Three pairs in 10 random-matrix levels, with repulsive pairing

A grain has 10 twofold levels at ε₁, …, ε₁₀ = 0, 2, 2.5, 3.6, 4.2, 5.7, 5.8, 6.8, 8.3, 9. With b_i† creating a pair in level i and n_i = b_i†b_i = 0 or 1, H = Σ 2ε_i n_i − Σ G_ij b_i†b_j, where G_ij = −1 for all i and j. Bound the lowest energy E of 6 electrons that are all paired (120 states).

After allowing for any numerical error, bounds are rounded outwards (lower ones down, upper ones up). Gaps come from the printed numbers.

The best single filling of three levels gives E ≤ 9 + 3 = 12. Second-order perturbation theory lowers that by 1²/2.2 + 1²/3.2 + 1²/3.4 + 1²/4.4 + … (21 terms) ≈ 3.018, to 8.982, which the bounds below show to be under E. ⟨H⟩ is linear in the positive matrix P_ij = ⟨b_i†b_j⟩ of trace 3, and a single pair's energies are ≥ 0.46, 4.30, 5.56, 7.61, …, so E ≥ 3·0.46 = 1.38. Yang's cap of 3·8/10 = 12/5 on P's eigenvalues gives E ≥ (12/5)·0.46 + (3/5)·4.30 ≥ 3.68.

Projected BCS gives E ≤ 10.6733 and diagonalization gives E ≤ 10.6065, a gain of 1.3935 on the single filling, and gaps are shares of that. Minimizing ⟨H⟩ under more and more conditions that every state obeys (⪰ 0 marks a Gram matrix) gives lower bounds:
(1) P ⪰ 0, ⟨n_i⟩ ≤ 1 and Σ⟨n_i⟩ = 3 (55 moments, 20 ms): E ≥ 8.9999, gap 115%. This optimum has |P(1,2)| = 0.50, above √((1 − ⟨n₁⟩)(1 − ⟨n₂⟩)) = √((1 − 1.00)(1 − 1.00)), which (2) forbids.
(2) Holes, ⟨b_i b_j†⟩ ⪰ 0 (55 moments, 20 ms): E ≥ 10.5866, gap 1.4%.
(3) Positive density matrices for all 45 sets of two levels (100 moments, 90 ms): E ≥ 10.5866, no gain to these digits.
(4) ⟨n_i n_j⟩ ⪰ 0 and Σ_j ⟨n_i n_j⟩ = 3⟨n_i⟩ (100 moments, 80 ms): E ≥ 10.5880, gap 1.3%.
(5) The 20 matrices ⟨m b_i†b_j + (1 − m) b_j b_i†⟩ ⪰ 0, with m = n_k or 1 − n_k and i, j ≠ k (100 moments, 0.1 s): E ≥ 10.5880, no gain to these digits.
(6) Both halves of (5) separately, with Σ_(k≠i,j) ⟨n_k b_i†b_j⟩ = 2 P_ij for i ≠ j (460 moments, 0.2 s): E ≥ 10.5970, gap 0.68%.
At (5), dropping (2) gives 10.5681, (3) gives 10.5866 and (4) gives 10.5866.

Some of the moments at some of these optima (uncertified), beside the trial states':
optimum | (1) | (2) | (4) | (6) | projected BCS | diagonalization
⟨n₁⟩ | 1.00 | 0.98 | 0.98 | 0.98 | 0.98 | 0.98
⟨n₂⟩ | 1.00 | 0.96 | 0.96 | 0.96 | 0.96 | 0.96
⟨n₃⟩ | 1.00 | 0.94 | 0.93 | 0.94 | 0.96 | 0.94
⟨n₄⟩ | 0.00 | 0.06 | 0.06 | 0.06 | 0.04 | 0.06
⟨n₅⟩ | 0.00 | 0.03 | 0.03 | 0.03 | 0.02 | 0.03
⟨n₆⟩ | 0.00 | 0.01 | 0.01 | 0.01 | 0.01 | 0.01
⟨n₇⟩ | 0.00 | 0.01 | 0.01 | 0.01 | 0.01 | 0.01
⟨n₁₀⟩ | 0.00 | 0.004 | 0.004 | 0.004 | 0.004 | 0.004
P(3,1) | −0.50 | 0.03 | 0.03 | 0.03 | 0.03 | 0.03
P(3,2) | −0.50 | 0.05 | 0.05 | 0.05 | 0.04 | 0.05
P(3,4) | 0.00 | −0.18 | −0.19 | −0.18 | −0.12 | −0.18
P(3,5) | 0.00 | −0.12 | −0.12 | −0.12 | −0.10 | −0.12
P(3,10) | 0.00 | −0.03 | −0.03 | −0.03 | −0.04 | −0.03
P's top eigenvalue | 1.50 | 1.15 | 1.15 | 1.14 | 1.12 | 1.14

So E is 10.5970 to 10.6065, with the lower bound from step (6), whose own certificate isn't printed. Other sectors are bounded by separate runs of step (6) and of the trial states. With levels 3 and 4 blocked by single electrons (energy 2.5 + 3.6) and two pairs in the rest, the total is 11.3479 to 11.3488. Breaking that pair changes the energy by 0.7414 to 0.7518, against 1.1 without interaction. With levels 2 and 4 blocked by single electrons (energy 2 + 3.6) and two pairs in the rest, the total is 11.8069 to 11.8079. Breaking that pair changes the energy by 1.2004 to 1.2109, against 1.6 without interaction.